Young-diagram inequalities for the SU(5) double sawtooth chain

For each n ∈ ℤ, the sites aₙ, bₙ and cₙ have five states (colours), P swaps two sites, and

H = Σₙ [2 [P(aₙ, bₙ) + P(aₙ, cₙ) + P(bₙ, aₙ₊₁) + P(cₙ, aₙ₊₁)] + 3 P(aₙ, aₙ₊₁)].

Bound the ground-state energy per cell, e, in exact rationals.

Bounds and percentage ranges are rounded outwards (lower ends down, upper ends up). The gap and percentages come from the printed bounds.

Averaged over n, let x = ⟨P(aₙ, bₙ) + P(aₙ, cₙ) + P(bₙ, aₙ₊₁) + P(cₙ, aₙ₊₁)⟩/4 and y = ⟨P(aₙ, aₙ₊₁)⟩, so that e = 8x + 3y. A block here is two groups of sites, with one coupling inside each and one between them. The sum P(A) of all swaps in a group equals Σ(column − row) over the boxes of its Young diagram, which has at most five rows and is written by row lengths. The swaps across are P(A; B) = P(A ∪ B) − P(A) − P(B), and α⊗β → γ gives the diagrams of A, B and A ∪ B. A block's lowest level, averaged over its images under the lattice's symmetries, is a linear inequality on the means, and a linear program combines these.

Single bonds give x ≥ −1 and y ≥ −1, so e ≥ −8 − 3 = −11. Such blocks of three, four or five gain nothing in x and y alone.

Blocks of six sites:
- P(a₁, b₁, c₁, b₂, c₂; a₂) is least for [2111]⊗[1] → [21111], at −9 + 5 = −4, so 4x + y ≥ −4 (the last optimum had −5).
- P(a₁, b₁, c₁, b₂, a₃; a₂) is least for [2111]⊗[1] → [21111], at −9 + 5 = −4, so 3x + 2y ≥ −4 (was −5).
Then e = (7/5)(4x + y) + (4/5)(3x + 2y) ≥ −28/5 − 16/5 = −44/5 = −8.8. An optimal point is x = −4/5, y = −4/5.

All two-group blocks of up to six among seven consecutive sites (ordered a₁, b₁, c₁, a₂, …), with 9 unknowns, stay at −44/5.

From above, take products of antisymmetrized blocks. A swap is −1 inside one, and between blocks its mean is the chance of equal colours. Periods of 1, 2, 3 and 4 cells were searched.
- Single sites, repeated every two cells: give colour 1 to a₁, colour 2 to b₁, c₁, b₂, c₂ and colour 3 to a₂. Then x = 0 and y = 0, so e ≤ 0.
- Pairs, repeated every two cells: antisymmetrize a₁b₁ in colours {1, 2} and c₁a₂ in colours {3, 4}; give colour 5 to b₂, c₂. Then x = (−2×1 + 6×0)/8 = −1/4 and y = 0, so e ≤ −2.
- Up to five sites, repeated every two cells: antisymmetrize c₁a₂b₂c₂a₃ in a singlet; give colour 1 to b₁. Then x = (3×1/5 − 5×1)/8 = −11/20 and y = (1/5 − 1)/2 = −2/5, so e ≤ −28/5 = −5.6.

Numerically, weighted clusters of 7 sites certify e ≥ −7.586 (0.2 s for the best cluster tried), and a matrix-product state of bond dimension 32 certifies e ≤ −6.566 (14 s). The gap between the rational bounds −44/5 and −28/5 is 3.20, about 37% of the best upper bound's depth below the infinite-temperature energy of 2.2. By the numerical bounds, the rational lower bound's own error is 37 to 70% of that gap.

The matrix-product state has x = −0.651 and y = −0.453 (uncertified). Its excess over −44/5, which includes its own error, is the sum of each inequality's slack times its multiplier:

inequality | slack | multiplier | product
4x + y ≥ −4 | 0.943 | 7/5 | 1.320
3x + 2y ≥ −4 | 1.141 | 4/5 | 0.913

These products, from the rounded means, add up to 2.233.

With coupling J on the y bonds, e = 8x + Jy. Other blocks then matter too:
- 2P(a₁, a₂; b₁) − P(a₁, a₂) is least for [11]⊗[1] → [111], at 2(−3 + 1) − (−1) = −3, tied with [2]⊗[1] → [21], so 4x − y ≥ −3.

J | optimal x, y | e ≥
0 to 2 | −7/8, −1/2 | −7 − (1/2)J
2 to 16/3 | −4/5, −4/5 | −32/5 − (4/5)J
16/3 to 8 | −2/3, −1 | −16/3 − J